Building the Kantorovich potential of seven electrons on 13 sites of a triangular lattice

A finite lattice model has seven electrons, at most one per site. Along two unit vectors at 60°, the sites are A (1,0), B (2,0), C (1,1), D (2,1), E (0,2), F (1,2), G (0,3), H (1,3), J (2,3), K (1,4), L (1,5), M (2,5), P (0,6):

  A B
   C D
  E F
   G H J
      K
       L M
      P

The Coulomb pair energy 36/r is rounded to w = 36, 21, 18, 14, 12, 10, 10, 9, 8, 8, 7, 7, 6 at squared distances r² = 1, 3, 4, 7, 9, 12, 13, 16, 19, 21, 25, 28, 31. The mean occupations are ρ = A 0.2, B 0.2, C 0.6, D 0.6, E 0.6, F 0.8, G 0.8, H 0.8, J 0.8, K 0.8, L 0.4, M 0.2, P 0.2. A plan is a mixture of configurations (lists of occupied sites) with these means, and V is the least mean repulsion of any plan. No quantum state with these occupations has less.

The pair energies are
   B  C  D  E  F  G  H  J  K  L  M  P
A 36 36 21 21 18 14 12 10  9  7  6  6
B    36 36 18 21 14 14 12 10  8  7  7
C       36 36 36 21 18 14 12  9  8  8
D          21 36 18 21 18 14 10  9  8
E             36 36 21 14 14 10  8  9
F                36 36 21 18 12 10 10
G                   36 18 21 14 10 12
H                      36 36 18 14 14
J                         36 21 18 14
K                            36 21 21
L                               36 36
M                                  21

Given any potential u on the sites, call a configuration's repulsion minus its sum of u its net energy. If c is the lowest of the 1716 net energies, averaging gives V ≥ c + Σ u_i ρ_i. Start from u = 0. The lowest configuration is ABEGJMP, so V ≥ c = 311.

If every lowest configuration has at most k electrons in a set S, but ρ(S) > k, raising u on S by δ gains δ(ρ(S) − k), until a fuller configuration ties. Each step scans many sets for an S with a large gain. It lists the configurations that are lowest, then one that ties with them soonest and its present net energy.
1. S = CEFGHJKL has ρ = 5.6 but gets 3 from ABEGJMP. ACGJKMP has 4 there, at 336, so δ = 25. Now u = (0, 0, 25, 0, 25, 25, 25, 25, 25, 25, 25, 0, 0), c = 236, V ≥ 376.
2. S = CDFGHJK has ρ = 5.2 but gets at most 4 from ABEGJMP, ACGJKMP. CDGJKMP has 5 there, at 358 − 25 − 25 − 25 − 25 = 258, so δ = 22. Now u = (0, 0, 47, 22, 25, 47, 47, 47, 47, 47, 25, 0, 0), c = 148, V ≥ 402.4.
3. S = BDEFH has ρ = 3 but gets at most 1 from ACGJKMP, CDGJKMP. CDGHJMP has 2 there, at 372 − 47 − 22 − 47 − 47 − 47 = 162, so δ = 14. Now u = (0, 14, 47, 36, 39, 61, 47, 61, 47, 47, 25, 0, 0), c = 134, V ≥ 430.4.
4. S = ACEFGH has ρ = 3.8 but gets at most 3 from CDGHJMP, CDGJKMP. ACFGJKP has 4 there, at 391 − 47 − 61 − 47 − 47 − 47 = 142, so δ = 8. Now u = (8, 14, 55, 36, 47, 69, 55, 69, 47, 47, 25, 0, 0), c = 110, V ≥ 436.8.
5. S = EFGHK has ρ = 3.8 but gets at most 3 from ACFGJKP, ADEGHJL, CDGHJMP. BEFGJKP has 4 there, at 398 − 14 − 47 − 69 − 55 − 47 − 47 = 119, so δ = 9. Now u = (8, 14, 55, 36, 56, 78, 64, 78, 47, 56, 25, 0, 0), c = 83, V ≥ 444.
6. S = DFHJK has ρ = 3.8 but gets 3 from ACFGJKP, ADEGHJL, BEFGJKP. AEFHJKP has 4 there, at 412 − 8 − 56 − 78 − 78 − 47 − 56 = 89, so δ = 6. Now u = (8, 14, 55, 42, 56, 84, 64, 84, 53, 62, 25, 0, 0), c = 65, V ≥ 448.8.
7. S = ABCDEFGHJK has ρ = 6.2 but gets 6 from ACFGJKP, ADEGHJL, AEFHJKP, BEFGJKP, BEFHJKP. ADEGHJK has 7 there, at 447 − 8 − 42 − 56 − 64 − 84 − 53 − 62 = 78, so δ = 13. Now u = (21, 27, 68, 55, 69, 97, 77, 97, 66, 75, 25, 0, 0), c = −13, V ≥ 451.4.
8. S = FGH has ρ = 2.4 but gets 2 from ACFGJKP, ADEGHJK, ADEGHJL, AEFHJKP, BEFGJKP, BEFHJKP. ACFGHJL has 3 there, at 443 − 21 − 68 − 97 − 77 − 97 − 66 − 25 = −8, so δ = 5. Now u = (21, 27, 68, 55, 69, 102, 82, 102, 66, 75, 25, 0, 0), c = −23, V ≥ 453.4.
9. S = CDEFG has ρ = 3.4 but gets at most 3 from ACFGHJL, ACFGJKP, ADEGHJK, ADEGHJL, AEFHJKP, BEFGJKP, BEFHJKP. CDEGHJL has 4 there, at 446 − 68 − 55 − 69 − 82 − 102 − 66 − 25 = −21, so δ = 2. Now u = (21, 27, 70, 57, 71, 104, 84, 102, 66, 75, 25, 0, 0), c = −29, V ≥ 454.2.
10. S = BCDFHK has ρ = 3.8 but gets at most 3 from ACFGHJL, ACFGJKP, ADEGHJK, ADEGHJL, BEFGJKP, CDEGHJL. ACFGHJK has 4 there, at 494 − 21 − 70 − 104 − 84 − 102 − 66 − 75 = −28, so δ = 1. Now u = (21, 28, 71, 58, 71, 105, 84, 103, 66, 76, 25, 0, 0), c = −32, V ≥ 455.
11. S = JKLM has ρ = 2.2 but gets at most 2 from 16 configurations. BEFGJKM has 3 there, at 399 − 28 − 71 − 105 − 84 − 66 − 76 = −31, so δ = 1. Now u = (21, 28, 71, 58, 71, 105, 84, 103, 67, 77, 26, 1, 0), c = −34, V ≥ 455.2.
12. S = BDFHJ has ρ = 3.2 but gets at most 3 from 16 configurations. ADEFHJK has 4 there, at 469 − 21 − 58 − 71 − 105 − 103 − 67 − 77 = −33, so δ = 1. Now u = (21, 29, 71, 59, 71, 106, 84, 104, 68, 77, 26, 1, 0), c = −37, V ≥ 455.4.
13. S = DFGHJKLM has ρ = 5.2 but gets at most 5 from 17 configurations. ADFGHKM has 6 there, at 416 − 21 − 59 − 106 − 84 − 104 − 77 − 1 = −36, so δ = 1. Now u = (21, 29, 71, 60, 71, 107, 85, 105, 69, 78, 27, 2, 0), c = −42, V ≥ 455.6.
14. S = EFGHP has ρ = 3.2 but gets 3 from ACFGHJK, ACFGHJL, ADEFHJK, ADEFHKL, ADEFHKM, ADEGHJK, ADFGHKM, BCFGHJK, BCFGHJL, BCFGHKM, BEFGJKM, CDEGHJK, CDEGHJL, CDFGJKP. BEFGHJL has 4 there, at 452 − 29 − 71 − 107 − 85 − 105 − 69 − 27 = −41, so δ = 1. Now u = (21, 29, 71, 60, 72, 108, 86, 106, 69, 78, 27, 2, 1), c = −45, V ≥ 455.8.

No set is short now, yet the lowest configurations still can't be mixed into ρ. Maximizing over all potentials at once, a linear program, gives u = (17, 26, 68, 60, 71, 108, 85, 106, 69, 78, 27, 2, 0), c = −40 and V ≥ 456. Its lowest configurations do yield a plan, which attains that bound:
probability | configuration | repulsion | sum of u
0.2 | ADEFHKL | 427 | 467
0.2 | BEFGHJL | 452 | 492
0.2 | CDEGHJK | 497 | 537
0.2 | CDFGJKP | 428 | 468
0.2 | CFGHJKM | 476 | 516
Hence V = 0.2·427 + 0.2·452 + 0.2·497 + 0.2·428 + 0.2·476 = 456, which is 43.76 below the mean field, Σ_{i<j} w_ij ρ_i ρ_j = 499.76. Relative to that 43.76, the gap was 331% initially, 59% after step 3, 11% after step 7, 1.8% after step 11 and 0.46% after step 14.

Other starting points would have given:
trial potential | u, rounded | lowest | V ≥ | gap
the Hartree potential Σ_{j≠i} w_ij ρ_j | 110, 124, 145, 139, 146, 170, 149, 169, 136, 139, 116, 95, 93 | BEFHJMP | 427.2 | 66%
the Fermi–Amaldi potential, 6/7 of Σ_{j≠i} w_ij ρ_j | 94, 106, 124, 119, 125, 146, 128, 145, 116, 119, 99, 81, 80 | ADEHJMP, BEFHJMP | 417.8 | 87%
the potential of ρ less the one unit of charge nearest the site (its own first) | 81, 95, 131, 124, 132, 163, 142, 162, 128, 132, 94, 72, 70 | CDEGHJL | 448 | 18%